Casimir bounds for Fe₅ as a sulfide-bridged cubane with a dangling site

Sites 1, 2, 3, 4 are Fe²⁺ (s = 2); site 5 is Fe³⁺ (s = 5/2). H = Σ J Sᵢ·Sⱼ over 7 bonds (model values, cm⁻¹):
J = 250 on 4–5
J = 150 on 1–2, 1–3, 1–4, 2–3, 2–4, 3–4
Bound E₀, the lowest of its 3750 energies, by splitting H into solvable pieces.

Bounds are rounded outwards (lower ones down, upper ones up). Gaps, the slack and its shares come from the printed numbers.

If H is a sum of pieces, E₀ is at least the sum of their lowest eigenvalues. S(A) sums the spins on the sites A, so S(A)² = Σ s(s+1) + 2Σ Sᵢ·Sⱼ. Two such spins of sizes a and b, coupled to c (written a ⊗ b → c), have S(A)·S(B) = [c(c+1) − a(a+1) − b(b+1)]/2. Images are under the 6 symmetries generated by (2 3) and (1 2).

Minimizing each bond, E₀ ≥ −6×150×2×(2 + 1) − 250×2×(5/2 + 1) = −7150. That would need S₄·S(1,2,3,5) = −3×6 − 7 = −25, below its minimum −19.

A star is a site with some of its neighbours. A linear program shares the couplings among stars:
  100 S₄·S(1,2,3,5) ≥ −100×2×(17/2 + 1) = −1900
  75 S₁·S(2,3) ≥ −75×2×(4 + 1) = −750; likewise S₂·S(1,3) and S₃·S(1,2)
  50 S₄·S(1,5) ≥ −50×2×(9/2 + 1) = −550; likewise S₄·S(2,5) and S₄·S(3,5)
Pairs in several pieces get their full J: 2×75 = 150 on 1–2; 100 + 50 = 150 on 1–4; 100 + 3×50 = 250 on 4–5 (and pairs equivalent by symmetry). So E₀ ≥ −1900 − 3×750 − 3×550 = −5800. No weights do better: ⟨Sᵢ·Sⱼ⟩ = −5 on 1–2, 1–3, 2–3; −4 on 1–4, 2–4, 3–4; −7 on 4–5 obeys all such inequalities at this energy. But it makes S(1,2,3,4)² = 24 + 2×(−3×5 − 3×4) = −30, below its minimum 0.

Adding triangles and tetrahedra:
  75 S(1,2,3,4)² ≥ 0
  250 S₄·S₅ ≥ −250×2×(5/2 + 1) = −1750
Subtract the squares' s(s+1) terms, 300×6 = 1800. So E₀ ≥ −1750 − 1800 = −3550. Bicliques such as S(1,2)·S(3,4) gain nothing.

S(A)², S(B)² and S(A)·S(B) commute, so mixed pieces are solvable too, bonded or not:
  150 S₄·S(1,2,3,5) + 33.25 S(1,2,3,5)² is least at 2 ⊗ 9/2 → 5/2: 150×(−11) + 33.25×24.75 = −827.0625
  −66.5 S₅·S(1,2,3) + 41.75 S(1,2,3)² is least at 5/2 ⊗ 1 → 7/2: −66.5×2.5 + 41.75×2 = −82.75
  100 S₄·S₅ ≥ −100×2×(5/2 + 1) = −700
Pairs in several pieces get their full J: 83.5 + 66.5 = 150 on 1–2; 66.5 − 66.5 = 0 on 1–5; 150 + 100 = 250 on 4–5. Subtract the squares' s(s+1) terms, 225×6 + 33.25×8.75 = 1640.9375. So E₀ ≥ −827.0625 − 82.75 − 700 − 1640.9375 = −3250.75.

Any state's mean energy bounds E₀ from above. A collinear state with 2, 4 down frustrates 1–3, 2–4 and gives −1250 − 4×600 + 2×600 = −2450. In a coupled state Sᵢ acts as gᵢS(A) (projection theorem), with g = 1 at first. Joining A to B adds the energy K times the product S(A)·S(B), where K = Σ J gᵢgⱼ over the bonds between them:
  S₂ with S₃, 2 ⊗ 2 → 1: product (2 − 6 − 6)/2 = −5, K = 150, energy −750; g scales by 1/2 and 1/2.
  S₁ with S(2,3), 2 ⊗ 1 → 1: product (2 − 6 − 2)/2 = −3, K = 2×150×(1/2) = 150, energy −450; g scales by (6 − 3)/2 = 3/2 and −1/2.
  S(1,2,3) with S₅, 1 ⊗ 5/2 → 7/2: product (15.75 − 2 − 8.75)/2 = 2.5, K = 0, energy 0; g scales by (2 + 2.5)/15.75 = 2/7 and 5/7.
  S(1,2,3,5) with S₄, 7/2 ⊗ 2 → 3/2: product (3.75 − 15.75 − 6)/2 = −9, K = 150×(3/7) + 2×150×(−1/14) + 250×(5/7) = 1550/7, energy −13950/7.
So E₀ ≤ −750 − 450 − 13950/7 = −22350/7, with S = 3/2.

method | certified E₀ | relative gap to −3204.9
7 bonds | ≥ −7150.0 | 123%
+ 23 stars | ≥ −5800.0 | 81%
+ 5 triangles and tetrahedra | ≥ −3550.0 | 11%
+ 3 bicliques | ≥ −3550.0 | 11%
3 pieces as above | ≥ −3250.8 | 1.4%
best mixed pieces found (<0.1 s) | ≥ −3250.1 | 1.4%
SDP, ⟨O†O⟩ ≥ 0 for O linear in the spins (4 moments, <0.1 s) | ≥ −3611.5 | 13%
SDP, O quadratic (20 moments, <0.1 s) | ≥ −3213.3 | 0.26%
collinear | ≤ −2450.0 | 24%
coupled | ≤ −3192.8 | 0.38%
diagonalization (blocks ≤ 76, <0.1 s) | −3205.0 to −3204.9 | 0

Uncertified ⟨Sᵢ·Sⱼ⟩, averaged over images, in one of the degenerate ground states (coupled state in brackets): −2.67 (−2.67) on 1–2, −0.76 (−0.86) on 1–4, −6.64 (−6.43) on 4–5. The last split's slack, −3204.9 + 3250.75 = 45.85, divides among its pieces by how far their means in that state (from unrounded correlations) exceed their minima:
piece | mean | minimum | share with images
100 S₄·S₅ | −664.4 | −700 | 78%
150 S₄·S(1,2,3,5) + 33.25 S(1,2,3,5)² | −821.0 | −827.0625 | 13%
−66.5 S₅·S(1,2,3) + 41.75 S(1,2,3)² | −78.6 | −82.75 | 9%

Diagonalization finds S = 3/2 for the ground state. It puts other total spins, led by 5/2, above −3178.5, so at least 26.4 cm⁻¹ higher.